Ground-state bootstrap of a Kerr oscillator and one linear mode with three-photon driving

Bosonic modes a and b have, with no cut-off on the number of quanta,
  H = a†²a² − a†a − (a†³ + a³) + b†b + 0.25(a†b + b†a).
Bound its lowest eigenvalue E₀ on both sides.

Bounds, including derived ones, are rounded outwards (lower ones down, upper ones up). Widths, growth factors and percentages come from the printed numbers, and keep two significant digits.

H conserves a†a + b†b modulo 3. Means are taken in a ground state, averaged over all phase rotations that fix H and complex conjugation, so they are real. The equations of motion are
  [a, H] = 2a†a² − 3a†² − a + 0.25b
  [b, H] = 0.25a + b
Stationarity, ⟨[O, H]⟩ = 0, gives
  O = a†b: −2⟨a†b†a²⟩ + 3⟨a²b⟩ + 0.25⟨a†a⟩ + 2⟨b†a⟩ − 0.25⟨b†b⟩ = 0
  O = a³: 6⟨a†a⁴⟩ − 9⟨a†²a²⟩ + 3⟨a³⟩ + 0.75⟨a²b⟩ − 18⟨a†a⟩ − 6 = 0
No operator lowers the ground energy, so ⟨O†[H, O]⟩ ≥ 0:
  O = a: −2⟨a†²a²⟩ + 3⟨a³⟩ + ⟨a†a⟩ − 0.25⟨b†a⟩ ≥ 0
  O = a†: 2⟨a†²a²⟩ − 3⟨a³⟩ + 3⟨a†a⟩ + 0.25⟨b†a⟩ − 1 ≥ 0
  O = b: −0.25⟨b†a⟩ − ⟨b†b⟩ ≥ 0
  O = b†: 0.25⟨b†a⟩ + ⟨b†b⟩ + 1 ≥ 0
  O = a†a: 9⟨a³⟩ − 0.25⟨b†a⟩ ≥ 0
  O = a†b: 2⟨a†²b†a²b⟩ − 3⟨b†a³b⟩ − 0.25⟨a†b†a²⟩ + 2⟨a†b†ab⟩ + 0.25⟨b†²ab⟩ − 0.25⟨b†a⟩ − 2⟨b†b⟩ ≥ 0

For a short certificate, H equals −8 + Σ v†Gv, where the positive pivots of G's Gaussian elimination show that it is a sum of squares:
  v = (a†a, 1), G = [0.37, −1.519; −1.519, 6.4], pivots ≈ 0.37, 0.16
    v†Gv = 0.37a†²a² − 2.668a†a + 6.4
  v = (a², a†), G = [0.63, −1; −1, 1.6], pivots ≈ 0.63, 0.013
    v†Gv = 0.63a†²a² − (a†³ + a³) + 1.6a†a + 1.6
  v = (b, a), G = [1, 0.25; 0.25, 0.068], pivots ≈ 1.0, 0.0055
    v†Gv = 0.068a†a + 0.25(a†b + b†a) + b†b
So E₀ ≥ −8. With squares only, the optimum has ⟨(a†a − 4)(a†a − 5)⟩ = −0.090, which no whole number of quanta allows. Imposing (a†a − 2)(a†a − 3) ≥ 0, (a†a − 3)(a†a − 4) ≥ 0 and (a†a − 4)(a†a − 5) ≥ 0, chosen near the mean number of quanta that diagonalization gives, closes 0.25% of its distance from the best upper bound found below.

By themselves, squares O†O with O above weight 2 add nothing, since their leading terms can't cancel. They count in the rows that impose both ⟨O†O⟩ ≥ 0 and ⟨O†[H, O]⟩ ≥ 0, which do not use the products. The weights are 1 for a and 2 for b. The table has the least and greatest ⟨H⟩ that the constraints allow, for all O up to a weight, from exactly checked semidefinite duals. The width between them is relative to 0.580, the best upper bound's gain over the best coherent state, whose energy is about −4.609.

constraints | free moments | lower | upper | width | seconds
squares only | 6 | −7.7397 | none | — | 0.03
squares and such products | 6 | −7.7333 | none | — | 0.04
both, weight 2 | 7 | −7.7397 | −1.101 | 11 | 0.07
both, weight 3 | 15 | −6.086 | −2.107 | 6.9 | 0.4
both, weight 4 | 26 | −5.1921 | −4.950 | 0.42 | 0.2
both, weight 5 | 41 | −5.18900 | −5.126 | 0.11 | 0.7
both, weight 6 | 63 | −5.188759081 | −5.18814 | 0.0011 | 3
both, weight 7 | 90 | −5.188758994 | −5.18875869 | 5.2×10⁻⁷ | 13

A trial state with 30 oscillator states a mode gives E₀ ≤ −5.188758984. With constraints left out at weight 6, each bound's distance from the opposite end of the best interval, [−5.188758994, −5.188758984], grows by the factor in brackets:

restriction | lower | upper
O above weight 2 only annihilates | −7.419 (×2.3×10⁷) | −2.395 (×4500)
O above weight 2 has at most one creation operator | −5.1914 (×27000) | −5.058 (×210)
no O above weight 2 mixes modes | −5.1988 (×1.0×10⁵) | −5.058 (×210)
⟨O†[H, O]⟩ ≥ 0 only to weight 5, stationarity kept | −5.188771 (×120) | −5.146 (×69)
⟨O†O⟩ only to weight 5 | −5.1887657 (×69) | −5.138 (×82)

With ⟨H⟩ at most the trial state's energy, the constraints bound other means, beside uncertified values.

mean of | certified at weight 6 | an optimum with squares only
a†a | [3.17166, 3.17167] | 4.10
b†b | [0.17011, 0.17012] | 0.25
a†²a² | [10.66636, 10.66638] | 12.71
a†b + b†a | [−1.45787, −1.45785] | −1.98
a†b†ab | [0.48922, 0.48923] | not fixed

The best coherent state, rounded to a = 1.8 and b = −0.4, gives E₀ ≤ −4.606. On the Fock states |1, 1⟩, |2, 0⟩, |4, 1⟩, |5, 0⟩, |8, 0⟩,
  H = [0, 0.25√2, −2√6, 0, 0; 0.25√2, 0, 0, −2√15, 0; −2√6, 0, 9, 0.25√5, 0; 0, −2√15, 0.25√5, 15, −4√21; 0, 0, 0, −4√21, 48],
and the vector (−0.17, 1, −0.08, 0.59, 0.21) gives E₀ ≤ −4.61. The ratio ⟨a†²a²⟩/⟨a†a⟩² is in [1.0603, 1.0604], so the quanta are bunched. The covariance of a†a and b†b is negative, in [−0.05035, −0.05030].